Consistent marginals for the spin-3/2 Heisenberg comb with biquadratic exchange

Each cell n ∈ ℤ has spins aₙ and bₙ of length 3/2 (ħ = 1), and

H = Σₙ [aₙ·aₙ₊₁ + 2 aₙ·bₙ + 0.5 (aₙ·aₙ₊₁)² + (aₙ·bₙ)²].

Bound the ground-state energy per cell, e, by requiring a cluster's density matrix to look translation invariant.

Gaps and percentages come from the printed, rounded numbers, unless stated otherwise.

On the consecutive sites a₁, b₁, a₂, b₂, a₃ (written a₁…a₃), sharing each term equally among its copies gives

K = (1/2) [a₁·a₂ + a₂·a₃ + (a₁·b₁)² + (a₂·b₂)²] + a₁·b₁ + a₂·b₂ + (1/4) [(a₁·a₂)² + (a₂·a₃)²],

whose translates add up to H. The lowest sectors of K begin at 0.014 for total spin ½ (20 multiplets), −0.164 for 3/2 (34) and 0.179 for 5/2 (36). So e ≥ −0.164 (bounds are verified and rounded outwards). Averaged over translations, the true state has the same reduced density matrix (marginal) on a₁b₁a₂ and a₂b₂a₃, and minimizing ⟨K⟩ under that condition raises the bound to 0.125. To see what matters, each row below requires one more operator to have the same mean on all its copies in the cluster. Each was picked for its gain and simplicity, from up to 13 tried at that step.

operator | copies' means in the previous optimal density matrix | e ≥ | part of the full gain so far | lost if only this row is dropped (from unrounded values)
bₙ·aₙ₊₁ | −0.77, −2.63 | 0.016 | 62% | 2%
(aₙ·bₙ)² | 0.79, 1.41 | 0.053 | 75% | 6%
{aₙ·aₙ₊₁, aₙ₊₁·bₙ} (anticommutator) | −1.47, 1.79 | 0.094 | 89% | 5%
(bₙ·aₙ₊₁)² | 5.24, 5.73 | 0.101 | 92% | 4%
aₙ·aₙ₊₁ | −1.40, −1.49 | 0.103 | 92% | 3%
aₙ·bₙ | −0.877, −0.855 | 0.107 | 94% | 0.8%
{bₙ·aₙ, aₙ·aₙ₊₁} (anticommutator) | 2.75, 2.56 | 0.110 | 95% | 1%

The multipliers of these conditions add terms that cancel between translates. Rounded, they give the certificate

K′ = 0.625 a₁·a₂ + 0.375 a₂·a₃ + 0.74 a₁·b₁ + 1.26 a₂·b₂ + 0.25 (a₁·a₂)² + 0.25 (a₂·a₃)² + 0.295 (a₁·b₁)² + 0.705 (a₂·b₂)² + 0.03 b₁·a₂ − 0.03 b₂·a₃ − 0.015 {a₁·a₂, a₂·b₁} + 0.015 {a₂·a₃, a₃·b₂} − 0.035 (b₁·a₂)² + 0.035 (b₂·a₃)² + 0.03 {b₁·a₁, a₁·a₂} − 0.03 {b₂·a₂, a₂·a₃}.

The lowest sectors of K′ begin at 0.108 for total spin ½, 0.109 for 3/2 and 0.113 for 5/2. So e ≥ 0.108. The last row's 0.110 uses the multipliers before rounding, and the full 0.125 uses all the conditions, in separate certificates.

Matrix-product states of bond dimension χ give e ≤ 0.580 (χ = 2), 0.302 (χ = 4), 0.258 (χ = 8), 0.247 (χ = 16) and 0.244 (χ = 32). The best product state found has 3.094, so the correlation energy is about 2.850. The table's three lower bounds impose no condition, equal means for the terms of H, and equal marginals. The gap from the third to 0.244 is given relative to the correlation energy.

best cluster tried of each length | states | no condition | terms of H | marginals | gap | time
a₁b₁a₂ | 64 | −0.456 | −0.456 | −0.456 | 25% | 0.4 s
a₁…b₂ | 256 | −0.147 | −0.147 | −0.147 | 14% | 0.2 s
a₁…a₃ | 1024 | −0.164 | −0.063 | 0.125 | 4.2% | 0.5 s
a₁…b₃ | 4096 | 0.059 | 0.074 | 0.209 | 1.2% | 2 s

Hence 0.209 ≤ e ≤ 0.244. The lower bound comes from the marginals on a₁…b₃, by a separate certificate that is not printed. On a₁…b₃, operators outside H close 79% of the gap left at 0.074.

uncertified mean | optimum on 5 spins | on 6 | trial state
aₙ·aₙ₊₁ | −1.444 | −1.387 | −1.348
aₙ·bₙ | −0.877 | −0.836 | −0.823
(aₙ·aₙ₊₁)² | 4.427 | 4.595 | 4.636
(aₙ·bₙ)² | 1.110 | 0.972 | 0.919
bₙ·aₙ₊₁ | −0.960 | −0.994 | −1.019
{aₙ·aₙ₊₁, aₙ₊₁·bₙ} | −0.592 | −0.857 | −0.911
(bₙ·aₙ₊₁)² | 5.329 | 5.266 | 5.303
{bₙ·aₙ, aₙ·aₙ₊₁} | 2.740 | 2.515 | 2.399

The optimum has entropy 3.64 bits on a₁…a₃ but 3.82 on a₁b₁a₂, a drop that no translation-invariant state can have. On a₁…b₃ the drop is 0.18 bits.

With coefficient g on O = (aₙ·bₙ)², equal marginals within a₁…b₃ and freshly optimized trial states with χ ≤ 16 give:

g | e ≥ | e ≤ | product state | gap | ⟨O⟩ at the optimum | in the trial state
0.25 | −2.951 | −2.877 | −1.388 | 5.0% | 9.340 | 10.657
0.5 | −1.194 | −0.992 | 0.425 | 14% | 5.748 | 5.996
1 | 0.209 | 0.247 | 3.094 | 1.3% | 0.972 | 0.922
1.5 | 0.591 | 0.630 | 4.875 | 0.92% | 0.673 | 0.681
2 | 0.912 | 0.954 | 6.656 | 0.74% | 0.620 | 0.625